Density-matrix bounds for carbodiimide (HNCNH) as C–N1–H1 bends, (8e, 6o)

The model geometry is C2, with these bond lengths in Å: each C–N 1.22; N1–H1, N2–H2 0.99. Angles: N1–C–N2 180°, H1–N1–C 126°. Dihedral: H1–N1–N2–H2 −98°. From there the angle C–N1–H1 is set to θ = 90°, 105°, 120°, 135°, 150°, 165° and 180°, the two arms turning rigidly. At each point H is the Coulomb Hamiltonian of 8 electrons in the 6 natural orbitals of a singlet CASSCF/cc-pVDZ solution, with 7 inner orbitals kept full. This finite model is defined by its integrals in double precision, and its lower bounds say nothing about the continuum.

Orbitals at 120° (main atomic weights):
1: π(C–N1); N1 2p 58%, C 2p 27%
2: π(C–N2); N2 2p 56%, C 2p 30%
3: mixed; N1 2p 53%, N2 2p 29%
4: mixed; N2 2p 54%, N1 2p 25%
5: π*(C–N); C 2p 55%, N1 2p 23%
6: π*(C–N); C 2p 55%, N2 2p 25%

E(θ) is H's lowest singlet eigenvalue, in millihartree (mEh) from −147.905 hartree. The correlation energy will mean its depth below the restricted Hartree–Fock solution of H that is reached from Φ, the closed-shell determinant of these orbitals with most weight in that state. How do the lower bounds hold up along this path, and do MP2 or coupled cluster fall below them?

Energy bounds are rounded outwards (lower ones down, upper ones up), and MP2, CCSD and CCSD(T) energies towards E. The bounds' gaps, and the percentages that follow, come from the printed numbers.

⟨H⟩ is linear in the one- and two-electron density matrices (the moments), so its minimum under conditions that every state obeys is a lower bound, here certified in interval arithmetic. The minimizing moments are called the optimum. With annihilators a, occupations n = a†a and their total N, ⟨B†B⟩ ≥ 0 for any linear combination B of monomials aa (D), a†a† (Q) or a†a (G). For aaa (T1) or a†aa (T2), the three-electron terms cancel in ⟨B†B + BB†⟩ ≥ 0. The moments are spin-invariant, and obey the sum rules ⟨X(N − 8)⟩ = ⟨XS_z⟩ = 0 for X = 1 or a†a.

Full CI gives the trial state Ψ, which is numerically exact, so the gaps below are the lower bounds' own slack.
θ | natural occupations | weight of Φ | correlation energy | E ≤
90° | 1.99 1.98 1.96 1.95 0.06 0.06 | 0.94 | 70.0 | −57.509
105° | 1.99 1.98 1.95 1.95 0.06 0.06 | 0.94 | 71.5 | −72.059
120° | 1.98 1.98 1.95 1.95 0.07 0.06 | 0.94 | 73.5 | −75.771
135° | 1.98 1.98 1.95 1.95 0.07 0.06 | 0.94 | 75.4 | −72.452
150° | 1.98 1.98 1.95 1.95 0.07 0.06 | 0.94 | 76.5 | −66.034
165° | 1.98 1.98 1.95 1.95 0.07 0.06 | 0.94 | 76.7 | −60.130
180° | 1.98 1.98 1.96 1.95 0.06 0.06 | 0.94 | 76.7 | −57.617

Lower bounds, with each gap as a share of the correlation energy:
θ | DQ | DQG | DQG+T1 | DQG+T1+T2
90° | −177.3 (171%) | −60.33 (4.0%) | −59.92 (3.4%) | −57.640 (0.19%)
105° | −196.4 (174%) | −75.07 (4.2%) | −74.67 (3.7%) | −72.200 (0.20%)
120° | −207.5 (179%) | −79.00 (4.4%) | −78.60 (3.8%) | −75.922 (0.21%)
135° | −211.3 (184%) | −75.84 (4.5%) | −75.42 (3.9%) | −72.611 (0.21%)
150° | −209.8 (188%) | −69.47 (4.5%) | −69.02 (3.9%) | −66.200 (0.22%)
165° | −206.0 (190%) | −63.51 (4.4%) | −63.05 (3.8%) | −60.299 (0.22%)
180° | −203.8 (191%) | −60.93 (4.3%) | −60.48 (3.7%) | −57.786 (0.22%)
mean seconds | 0.1 | 0.2 | 0.4 | 2.4

Next is the DQG optimum, uncertified. An eigenvalue is the least value of a condition's mean square over B with coefficients of norm 1 (– if above −10⁻⁵).
θ | DQG gap | largest difference from Ψ's occupations | T1 eigenvalue | T2 eigenvalue | gap closed by T1
90° | 2.821 | 0.0052 | −0.0019 | −0.0032 | 15%
105° | 3.011 | 0.0054 | −0.0020 | −0.0032 | 13%
120° | 3.229 | 0.0057 | −0.0023 | −0.0035 | 12%
135° | 3.388 | 0.0061 | −0.0025 | −0.0038 | 12%
150° | 3.436 | 0.0064 | −0.0026 | −0.0038 | 13%
165° | 3.38 | 0.0062 | −0.0027 | −0.0036 | 14%
180° | 3.313 | 0.0064 | −0.0027 | −0.0035 | 14%

At 90°, Ψ has the leading weights |222200⟩ 0.942, |220220⟩ 0.013, |222002⟩ 0.013 (digits are occupations of that point's natural orbitals, in order). The DQG optimum violates T2, for example on orbitals 1 [π(C–N1)], 2 [π(C–N2)], 3 [mixed], 4 [π(C–N2)] and 5, 6 [π*(C–N)]. Take B₁ = a†₄↓a₆↑a₃↑, B₂ = a†₁↓a₆↑a₃↑, B₃ = a†₆↓a₆↑a₅↑ and B₄ = a†₂↓a₅↑a₂↑, with {B₁†, B₄} = {B₂†, B₄} = 0 (braces are anticommutators).
rounded mean of | Ψ | DQG
{B₁†, B₁} = n₃↑(1−n₄↓)n₆↑ + (1−n₃↑)n₄↓(1−n₆↑) = n₄↓ − n₃↑n₄↓ + n₃↑n₆↑ − n₄↓n₆↑ | 0.02954 | 0.03223
{B₂†, B₂} = (1−n₁↓)n₃↑n₆↑ + n₁↓(1−n₃↑)(1−n₆↑) | 0.01728 | 0.01906
{B₃†, B₃} = n₅↑n₆↑(1−n₆↓) + (1−n₅↑)(1−n₆↑)n₆↓ | 0.00900 | 0.00709
{B₄†, B₄} = n₂↑(1−n₂↓)n₅↑ + (1−n₂↑)n₂↓(1−n₅↑) | 0.00098 | 0.00073
{B₁†, B₂} = −[n₃↑n₆↑ − (1−n₃↑)(1−n₆↑)]a†₁↓a₄↓ = (1 − n₃↑ − n₆↑)a†₁↓a₄↓ | −0.00303 | −0.00250
{B₁†, B₃} = [n₆↑ + (1−n₆↑)]a†₃↑a†₆↓a₅↑a₄↓ = a†₃↑a†₆↓a₅↑a₄↓ | 0.00788 | 0.00924
{B₂†, B₃} = [n₆↑ + (1−n₆↑)]a†₃↑a†₆↓a₅↑a₁↓ = a†₃↑a†₆↓a₅↑a₁↓ | 0.00528 | 0.00553
{B₃†, B₄} = −[n₅↑ + (1−n₅↑)]a†₂↓a†₆↑a₆↓a₂↑ = −a†₂↓a†₆↑a₆↓a₂↑ | −0.00107 | −0.00196
For B = B₁ + B₂ − 3B₃ − 4B₄, the last column gives ⟨B†B + BB†⟩ = 0.03223 + 0.01906 + 9×0.00709 + 16×0.00073 − 2×0.00250 − 6×0.00924 − 6×0.00553 − 24×0.00196 = −0.01388, against 0.03280 in Ψ. Alone, this 4×4 block gives E ≥ −60.31, closing 0.7% of the gap.

At 120°, Ψ has the leading weights |222200⟩ 0.938, |221111⟩ 0.011, |222020⟩ 0.0056. The DQG optimum violates T2, for example on orbitals 1 [π(C–N1)], 2 [π(C–N2)], 3, 4 [mixed] and 5, 6 [π*(C–N)]. Take B₁ = a†₃↓a₆↑a₄↑, B₂ = a†₄↓a₆↑a₂↑, B₃ = a†₆↓a₆↑a₅↑ and B₄ = a†₁↓a₆↑a₁↑.
rounded mean of | Ψ | DQG
{B₁†, B₁} = (1−n₃↓)n₄↑n₆↑ + n₃↓(1−n₄↑)(1−n₆↑) = n₃↓ − n₃↓n₄↑ − n₃↓n₆↑ + n₄↑n₆↑ | 0.016164 | 0.018779
{B₂†, B₂} = n₂↑(1−n₄↓)n₆↑ + (1−n₂↑)n₄↓(1−n₆↑) | 0.012293 | 0.013693
{B₃†, B₃} = n₅↑n₆↑(1−n₆↓) + (1−n₅↑)(1−n₆↑)n₆↓ | 0.010418 | 0.007237
{B₄†, B₄} = n₁↑(1−n₁↓)n₆↑ + (1−n₁↑)n₁↓(1−n₆↑) | 0.002684 | 0.002500
{B₁†, B₂} = −[n₆↑ + (1−n₆↑)]a†₄↑a†₄↓a₃↓a₂↑ = −a†₄↑a†₄↓a₃↓a₂↑ | −0.000722 | −0.000386
{B₁†, B₃} = [n₆↑ + (1−n₆↑)]a†₄↑a†₆↓a₅↑a₃↓ = a†₄↑a†₆↓a₅↑a₃↓ | 0.008101 | 0.009037
{B₁†, B₄} = [n₆↑ + (1−n₆↑)]a†₁↓a†₄↑a₃↓a₁↑ = a†₁↓a†₄↑a₃↓a₁↑ | −0.000090 | −0.000577
{B₂†, B₃} = [n₆↑ + (1−n₆↑)]a†₂↑a†₆↓a₅↑a₄↓ = a†₂↑a†₆↓a₅↑a₄↓ | 0.003131 | 0.003344
{B₂†, B₄} = [n₆↑ + (1−n₆↑)]a†₁↓a†₂↑a₄↓a₁↑ = a†₁↓a†₂↑a₄↓a₁↑ | −0.000206 | −0.000184
{B₃†, B₄} = [n₆↑ + (1−n₆↑)]a†₁↓a†₅↑a₆↓a₁↑ = a†₁↓a†₅↑a₆↓a₁↑ | −0.002590 | −0.002603
For B = 4B₁ + 2B₂ − 8B₃ − 7B₄, the last column gives ⟨B†B + BB†⟩ = 16×0.018779 + 4×0.013693 + 64×0.007237 + 49×0.002500 − 16×0.000386 − 64×0.009037 + 56×0.000577 − 32×0.003344 + 28×0.000184 − 112×0.002603 = −0.004720, against 0.196584 in Ψ. Alone, this 4×4 block gains next to nothing.

At 150°, where the DQG gap is largest in mEh, Ψ has the leading weights |222200⟩ 0.937, |221111⟩ 0.013, |222020⟩ 0.0062. The DQG optimum violates T2, for example on orbitals 1 [π(C–N2)], 3 [nonbonding], 4 [mixed] and 5, 6 [π*(C–N)]. Take B₁ = a†₃↓a₆↑a₄↑, B₂ = a†₄↓a₆↑a₄↑, B₃ = a†₆↓a₆↑a₅↑ and B₄ = a†₁↓a₆↑a₁↑.
rounded mean of | Ψ | DQG
{B₁†, B₁} = (1−n₃↓)n₄↑n₆↑ + n₃↓(1−n₄↑)(1−n₆↑) = n₃↓ − n₃↓n₄↑ − n₃↓n₆↑ + n₄↑n₆↑ | 0.01649 | 0.02030
{B₂†, B₂} = n₄↑(1−n₄↓)n₆↑ + (1−n₄↑)n₄↓(1−n₆↑) | 0.01133 | 0.01177
{B₃†, B₃} = n₅↑n₆↑(1−n₆↓) + (1−n₅↑)(1−n₆↑)n₆↓ | 0.01184 | 0.00788
{B₄†, B₄} = n₁↑(1−n₁↓)n₆↑ + (1−n₁↑)n₁↓(1−n₆↑) | 0.00197 | 0.00174
{B₁†, B₂} = −[n₄↑n₆↑ − (1−n₄↑)(1−n₆↑)]a†₄↓a₃↓ = (1 − n₄↑ − n₆↑)a†₄↓a₃↓ | 0.00114 | 0.00178
{B₁†, B₃} = [n₆↑ + (1−n₆↑)]a†₄↑a†₆↓a₅↑a₃↓ = a†₄↑a†₆↓a₅↑a₃↓ | 0.00992 | 0.01072
{B₁†, B₄} = [n₆↑ + (1−n₆↑)]a†₁↓a†₄↑a₃↓a₁↑ = a†₁↓a†₄↑a₃↓a₁↑ | −0.00008 | 0.00040
{B₂†, B₃} = [n₆↑ + (1−n₆↑)]a†₄↑a†₆↓a₅↑a₄↓ = a†₄↑a†₆↓a₅↑a₄↓ | 0.00459 | 0.00467
{B₂†, B₄} = [n₆↑ + (1−n₆↑)]a†₁↓a†₄↑a₄↓a₁↑ = a†₁↓a†₄↑a₄↓a₁↑ | −0.00058 | −0.00055
{B₃†, B₄} = [n₆↑ + (1−n₆↑)]a†₁↓a†₅↑a₆↓a₁↑ = a†₁↓a†₅↑a₆↓a₁↑ | 0.00211 | 0.00210
For B = B₁ + B₂ − 2B₃ + 2B₄, the last column gives ⟨B†B + BB†⟩ = 0.02030 + 0.01177 + 4×0.00788 + 4×0.00174 + 2×0.00178 − 4×0.01072 + 4×0.00040 − 4×0.00467 − 4×0.00055 − 8×0.00210 = −0.00485, against 0.00778 in Ψ. Alone, this 4×4 block gives E ≥ −69.43, closing 1.2% of the gap.

MP2, CCSD (iterated from the CISD amplitudes) and CCSD(T) are floating-point values for the same H, on the restricted Hartree–Fock solution that Φ relaxes to.
θ | HOMO–LUMO gap (hartree) | MP2 | CCSD | CCSD(T)
90° | 0.71 | −41.2 | −53.3 | −56.65
105° | 0.70 | −55.4 | −67.4 | −71.12
120° | 0.70 | −59.5 | −70.5 | −74.75
135° | 0.69 | −56.9 | −66.5 | −71.38
150° | 0.68 | −51.4 | −59.7 | −64.96
165° | 0.68 | −46.2 | −53.7 | −59.07
180° | 0.68 | −44.0 | −51.1 | −56.56
All the values shown lie above the upper bounds, and so above E.

One point's lower bound and another's upper bound enclose E(180°) − E(120°), which the trial energies put at 18.154.
conditions | at least | at most | width over that
DQG | −60.93 − (−75.771) = 14.841 | −57.617 − (−79.00) = 21.383 | 36%
DQG+T1 | −60.48 − (−75.771) = 15.291 | −57.617 − (−78.60) = 20.983 | 31%
DQG+T1+T2 | −57.786 − (−75.771) = 17.985 | −57.617 − (−75.922) = 18.305 | 1.8%
DQG+T1 proves that 120° is the lowest of these points in this orbital space, whereas DQG cannot rule out 135°.